Is there a gap in a four-state chain with the moves 02 ↔ 10 ↔ 30 and 13 ↔ 32?

Each site of an infinite chain has the states |0⟩, |1⟩, |2⟩, |3⟩, and H = Σhᵢ, where hᵢ acts on 2 consecutive sites as P₁ + P₂ + P₃, with orthogonal projectors on
P₁: 2|02⟩ − |10⟩ − |30⟩
P₂: 3|13⟩ − |32⟩
P₃: the span of |22⟩, |31⟩
Bound Δ, the infimum of the positive spectrum over all finite defects and domain walls between zero-energy states.

All bounds are rounded outwards (lower ones down, upper ones up). The percentage width comes from the printed bounds.

The moves conserve the count N(1) + N(2) + N(3). Up to period 3, the repeating patterns on which no term acts are 0, 1, 3, 12, 012 and 112.

Upper bounds. H maps a finite defect in such patterns only to other shapes and positions of it, and any positive level among these is at least Δ. A search of hundreds of defects for low levels gave these examples:
- …333 2 111… and …333 13 111… form a closed class, which stays in place. On it 10H = [[1,−3], [−3,29]]. Here the lowest level is (15 − √205)/10 ≤ 0.06822.
- …333 1 333… and …333 2 333… form a closed class, which stays in place. On it 10H = [[19,−3], [−3,1]]. Here the lowest level is (10 − 3√10)/10 ≤ 0.05132.
- …000 131 333…, …000 321 333…, …000 1332 333… and …000 3232 333… form a closed class, which stays in place. On it 10H = [[28,−3,−3,0], [−3,10,0,−3], [−3,0,10,−3], [0,−3,−3,2]]. Here the lowest level is at most 0.006300, a root of 50x³ − 200x² + 160x − 1.

On 3 sites, h₁+h₂ splits the strings on which it acts into connected classes:
002 010 030 (and 4 more with this spectrum): [[4,−2,−2], [−2,1,1], [−2,1,1]]/6, eigenvalues 0 (×2), 1
013 032 (and 2 more with this spectrum): [[9,−3], [−3,1]]/10, eigenvalues 0, 1
022 102 110 130 302 310 320 330: [[50,−10,0,0,−10,0,0,0], [−10,25,−10,−10,5,0,0,0], [0,−10,5,5,0,0,0,0], [0,−10,5,32,0,0,−9,0], [−10,5,0,0,25,−10,0,−10], [0,0,0,0,−10,35,0,5], [0,0,0,−9,0,0,3,0], [0,0,0,0,−10,5,0,5]]/30, characteristic polynomial x²(1080x⁶ − 6480x⁵ + 14898x⁴ − 16392x³ + 8681x² − 1858x + 53), eigenvalues 0 (×2), 0.0334, 0.601, 0.665, 1.33, …
031 (and 8 more with this spectrum): 1
113 132 322: [[9,−3,0], [−3,10,−3], [0,−3,11]]/10, characteristic polynomial (x − 1)(100x² − 200x + 81), eigenvalues (10 − √19)/10, 1, (10 + √19)/10
131 321 (and 1 more with this spectrum): [[19,−3], [−3,1]]/10, characteristic polynomial 10x² − 20x + 1, eigenvalues (10 − 3√10)/10, (10 + 3√10)/10
222: 2

Lower bounds. Let εₘ be the least nonzero level of m consecutive terms with open ends. Terms more than 1 apart commute, so their products are ≥ 0, and ‖h‖ ≤ 1. Squaring the block and adding its translates, as Knabe did, then gives Δ ≥ (mεₘ − 1)/(m − 1), which no length below makes positive. More flexibly, a semidefinite program makes Σᵢⱼhᵢhⱼ/(m − |i − j|) − γΣhᵢ/m + Y⊗1 − 1⊗Y ≥ 0 on the block, where Y acts on the excited states of m − 1 terms, within each class of strings that they connect. Over all translates Y cancels and only distant products are missing, so H² ≥ γH and Δ ≥ γ.
m | largest matrix | εₘ ≥ | in the class of | unknowns in Y | γ | seconds
2 | 8 | 0.0334 | 022 | 4 | fails (≈ −0.90) | 0.02
3 | 21 | 0.00629 | 1313 | 51 | fails (≈ −0.16) | 0.06
4 | 55 | 0.00629 | 01313 | 492 | fails (≈ −0.017) | 0.4
5 | 144 | 0.00629 | 001313 | 4362 | 0.00616 | 26

What mattered at m = 5. Each version of that inequality is limited by a worst block state (uncertified), whose products at distance 0, 1, … add up to about the best γ, in units of its energy. With Y = 0 it has 9, 16, 28, 34, 13% of its energy on successive terms (averaged over degenerate states), whereas Y forces equal shares.
version | % of its energy in the leading parts of h | products by distance | γ
Y = 0 | P₁: 44, P₃: 41, P₂: 15 | 1.000, −1.250, 0.020, 0.003, ≈0 | none
no products beyond distance 1 | P₃: 51, P₂: 49 | 1.000, −1.370 | none
full | P₃: 60, P₂: 35, P₁: 5 | 1.0000, −1.2151, 0.2179, 0.0033, ≈0 | 0.00616

So 0.00616 ≤ Δ ≤ 0.006300, a width of 2.2% of the upper bound.